Proving the ground-state spin of a wheel with 7 spokes as a hopping varies

The eight sites have one orbital each, and the 14 bonds are 1–2–…–8, 1–7, 1–8, 2–8, 3–8, 4–8, 5–8 and 6–8. The Hamiltonian is H = −t Σ hᵢⱼ + Σ εᵢnᵢ + U Σ nᵢ↑nᵢ↓, where hᵢⱼ = Σσ (c†ᵢσ cⱼσ + h.c.) hops along a bond. Here t = −1 and U = 4, so energies are in units of |t|. The site energy εᵢ is 1 on sites 1, 2, 3, 4, 5, 6 and 7, and 0 elsewhere.

Let H(λ) be this Hamiltonian with the hopping on 1–8, 2–8, 3–8, 4–8, 5–8, 6–8 and 7–8 multiplied by λ. E(S) is the finite model's lowest energy with eight electrons and total spin S. Which spin is lowest at each point of 0.4 ≤ λ ≤ 1?

Lower bounds are rounded down, intervals where the spin is proved are rounded inwards, and those that contain a crossing outwards. Percentages come from the printed intervals.

Values on a grid prove nothing in between, but each E is a minimum of functions linear in λ, and so is concave. It therefore lies above the chord through any two lower bounds, between their points, and below the straight line ⟨H(λ)⟩ of any one trial state, whose slope is that state's hopping energy on the scaled bonds per unit λ. The lower bounds below come from verified Cholesky factorizations (the numbers of multiplets are 1764 for S = 0 and 2352 for S = 1; 28 s in all), and the lines from the lowest state at each point, rounded upwards.

λ | E(0) ≥ | line above E(0) | E(1) ≥ | line above E(1) | other spins ≥
0.4 | 2.9523 | 3.3937 − 1.1031λ | 2.9784 | 3.3612 − 0.9567λ | 3.8492
0.6 | 2.6776 | 3.6647 − 1.6449λ | 2.7450 | 3.5668 − 1.3694λ | 3.6326
0.65 | 2.5919 | 3.7503 − 1.7819λ | 2.6042 | 5.3026 − 4.1511λ | 3.5670
0.66 | 2.5739 | 3.7683 − 1.8095λ | 2.5626 | 5.3136 − 4.1679λ | 3.5533
0.7 | 2.4370 | 5.2082 − 3.9587λ | 2.3946 | 5.3567 − 4.2313λ | 3.4971
0.8 | 2.0301 | 5.3656 − 4.1692λ | 1.9644 | 5.4587 − 4.3677λ | 3.3453
1 | 1.1654 | 5.6203 − 4.4548λ | 1.0693 | 5.6402 − 4.5707λ | 2.4935

The lines above E(1) from λ = 0.8 and 1 meet at λ ≈ 0.89409, at a height of 1.5536. The nearest rival chord, under E(0), is at 1.6233 there and clears both ends too, so S = 1 on that whole interval. Between λ = 0.65 and 0.66, the chord under E(1) minus the line 3.7503 − 1.7819λ above E(0) goes from 0.012135 to −0.011646, which gives S = 0 from 0.65 up to 0.655. Between λ = 0.66 and 0.65, the chord under E(0) minus the line 5.3136 − 4.1679λ above E(1) goes from 0.011114 to −0.012565, which gives S = 1 from 0.66 down to 0.65531. The points were chosen one at a time, each near the middle of a long stretch that was still open. Using every interval's chords and the lines from its two ends, they decide this much:

point added | proved | share of the range left open
0.4 and 1 | S = 0 on (0.4, 0.412); S = 1 on (0.94, 1) | 88%
0.6 | S = 0 on (0.4, 0.626); S = 1 on (0.879, 1) | 42%
0.8 | S = 0 on (0.4, 0.629); S = 1 on (0.742, 1) | 19%
0.7 | S = 0 on (0.4, 0.636); S = 1 on (0.677, 1) | 6.8%
0.65 | S = 0 on (0.4, 0.655); S = 1 on (0.662, 1) | 1.2%
0.66 | S = 0 on (0.4, 0.65513); S = 1 on (0.65531, 1) | 0.030%

The singlet and the triplet cross somewhere in 0.65513 ≤ λ ≤ 0.65531. At λ = 0.66 their lines' slopes are −1.8095 and −4.1679, so raising λ favours the triplet.